Charge transfer with four strictly correlated electrons on 7 sites of a simple cubic lattice

A finite lattice model has four electrons, at most one per site. The sites are A (1,1,0), B (1,0,1), C (1,1,1), D (0,1,2), E (1,1,2), F (2,1,2), G (2,1,3). The Coulomb pair energy 60/r is rounded to w = 60, 42, 35, 30, 27, 24, 19 at squared distances r² = 1, 2, 3, 4, 5, 6, 10. For 0 ≤ x ≤ 0.85 the mean occupations are ρ = A 0.15 + x, B 0.6, C 1 − x, D 0.45, E 1 − x, F 0.7, G 0.1 + x. A plan is a mixture of configurations (lists of occupied sites) with these means, and V(x) is the least mean repulsion of any plan.

The pair energies are
   B  C  D  E  F  G
A 42 60 27 30 27 19
B    60 35 42 35 24
C       42 60 42 27
D          60 30 27
E             60 42
F                60

Lower bounds. For a potential u on the sites, let c be the least of repulsion minus summed u over the 35 configurations. Averaging over a plan gives V(x) ≥ c + Σ u_i ρ_i(x), a line of slope u_A + u_G − u_C − u_E. Each u below is optimal at the stated x, and a configuration that attains c is in brackets.
1. At x = 0, u = (29, 49, 92, 44, 99, 44, 0) has c = 236 − 221 = 15 (ABDE) and Σuρ = 275.35 − 162x, so V ≥ 290.35 − 162x.
2. At x = 0.85, u = (7, 17, 45, 0, 25, 33, 11) has c = 196 − 57 = 139 (ABDF) and Σuρ = 105.45 − 52x, so V ≥ 244.45 − 52x.
3. Lines 1 and 2 cross at x ≈ 0.42, where u = (0, 17, 56, 15, 63, 38, 1) has c = 236 − 118 = 118 (ABEF) and Σuρ = 162.65 − 118x, so V ≥ 280.65 − 118x.
4. Lines 1 and 3 cross at x ≈ 0.22, where u = (0, 17, 60, 15, 67, 42, 1) has c = 236 − 126 = 110 (ABEF) and Σuρ = 173.45 − 126x, so V ≥ 283.45 − 126x.
5. Lines 2 and 3 cross at x ≈ 0.55, where u = (7, 20, 52, 0, 40, 44, 7) has c = 196 − 71 = 125 (ABDF) and Σuρ = 136.55 − 78x, so V ≥ 261.55 − 78x.
6. Lines 1 and 4 cross at x ≈ 0.19, where u = (26, 43, 86, 41, 93, 41, 0) has c = 236 − 203 = 33 (ABDE) and Σuρ = 255.85 − 153x, so V ≥ 288.85 − 153x.
7. Lines 3 and 5 cross at x ≈ 0.48, where u = (4, 20, 59, 0, 47, 41, 4) has c = 236 − 112 = 124 (ABEF) and Σuρ = 147.7 − 98x, so V ≥ 271.7 − 98x.
8. Lines 2 and 5 cross at x ≈ 0.66, where u = (7, 17, 45, 0, 40, 48, 11) has c = 196 − 72 = 124 (ABDF) and Σuρ = 130.95 − 67x, so V ≥ 254.95 − 67x.
9. Lines 3 and 7 cross at x ≈ 0.45, where u = (0, 16, 55, 14, 61, 37, 0) has c = 236 − 114 = 122 (ABEF) and Σuρ = 157.8 − 116x, so V ≥ 279.8 − 116x.
10. Lines 5 and 7 cross at x ≈ 0.51, where u = (4, 20, 52, 0, 40, 41, 4) has c = 196 − 65 = 131 (ABDF) and Σuρ = 133.7 − 84x, so V ≥ 264.7 − 84x.

Upper bounds. At both ends, and wherever the highest line changes, a plan attains it:
x = 0: 0.3 BCEF + 0.25 CDEF + 0.2 BCDE + 0.15 ACEF + 0.1 BCEG costs 0.3·299 + 0.25·294 + 0.2·299 + 0.15·279 + 0.1·255 = 290.35.
Lines 1 and 6, x = 1.5/9 = 1/6: 4/15 BCEG + 0.25 CDEF + 1/6 BCDF + 0.15 ACEF + 2/15 ABEF + 1/30 ABDE costs (4/15)·255 + 0.25·294 + (1/6)·244 + 0.15·279 + (2/15)·236 + (1/30)·236 = 263.35.
Lines 6 and 4, x = 5.4/27 = 0.2: 0.3 BCEG + 0.2 BCDF + 0.15 ACEF + 0.15 CDEF + 0.1 ABEF + 0.1 ADEF costs 0.3·255 + 0.2·244 + 0.15·279 + 0.15·294 + 0.1·236 + 0.1·234 = 258.25.
Lines 4 and 3, x = 2.8/8 = 0.35: 0.25 ABEF + 0.2 BCDF + 0.15 ACEG + 0.15 BCEG + 0.15 CDFG + 0.1 ADEF costs 0.25·236 + 0.2·244 + 0.15·238 + 0.15·255 + 0.15·228 + 0.1·234 = 239.35.
Lines 3 and 9, x = 0.85/2 = 0.425: 0.25 ABEF + 0.225 CDFG + 0.2 BCDF + 0.15 ABEG + 0.15 ACEG + 0.025 ADEF costs 0.25·236 + 0.225·228 + 0.2·244 + 0.15·199 + 0.15·238 + 0.025·234 = 230.5.
Lines 9 and 7, x = 8.1/18 = 0.45: 0.25 ABEF + 0.25 CDFG + 0.2 ABEG + 0.15 BCDF + 0.1 ACEG + 0.05 ACDF costs 0.25·236 + 0.25·228 + 0.2·199 + 0.15·244 + 0.1·238 + 0.05·228 = 227.6.
Lines 7 and 10, x = 7/14 = 0.5: 0.3 ABEG + 0.25 CDFG + 0.2 ABEF + 0.15 ACDF + 0.05 BCDF + 0.05 BCFG costs 0.3·199 + 0.25·228 + 0.2·236 + 0.15·228 + 0.05·244 + 0.05·248 = 222.7.
Lines 10 and 5, x = 3.15/6 = 0.525: 0.3 ABEG + 0.25 CDFG + 0.175 ABEF + 0.15 ACDF + 0.075 BCFG + 0.05 ABDF costs 0.3·199 + 0.25·228 + 0.175·236 + 0.15·228 + 0.075·248 + 0.05·196 = 220.6.
Lines 5 and 8, x = 6.6/11 = 0.6: 0.3 ABEG + 0.25 CDFG + 0.2 ABDF + 0.15 ACFG + 0.1 ABEF costs 0.3·199 + 0.25·228 + 0.2·196 + 0.15·235 + 0.1·236 = 214.75.
Lines 8 and 2, x = 10.5/15 = 0.7: 0.3 ABEG + 0.2 ABDF + 0.15 ACFG + 0.15 CDFG + 0.1 ABFG + 0.1 ADFG costs 0.3·199 + 0.2·196 + 0.15·235 + 0.15·228 + 0.1·207 + 0.1·190 = 208.05.
x = 0.85: 0.4 ABFG + 0.25 ADFG + 0.15 ABEG + 0.15 ACDG + 0.05 ABDF costs 0.4·207 + 0.25·190 + 0.15·199 + 0.15·202 + 0.05·196 = 200.25.
Mixing neighbouring plans attains it in between, so V is exact throughout. Its greatest sag below its end-to-end chord is 15.05, and relative to that the largest gap was 58% with 2 lines, 19% with 3 or 4, 4.2% with 5 to 7 and 0.70% with 8 or 9.

At a kink two potentials are optimal, so their difference stops a combination of counts n from fluctuating:
x | slope | in every optimal plan
1/6 | −162 → −153 | 2n(G) + n(ADF) = 2
0.2 | −153 → −126 | n(FG) = 1
0.35 | −126 → −118 | n(CEF) = 2
0.425 | −118 → −116 | n(A) − n(E) = 0
0.45 | −116 → −98 | n(DE) = 1
0.5 | −98 → −84 | n(CE) = 1
0.525 | −84 → −78 | n(AFG) = 2
0.6 | −78 → −67 | 4n(FG) − 3n(B) − 7n(C) = 1, and also n(BC) = 1
0.7 | −67 → −52 | n(EF) = 1
For any bias b between −153 and −126, V(x) − bx is least at x = 0.2.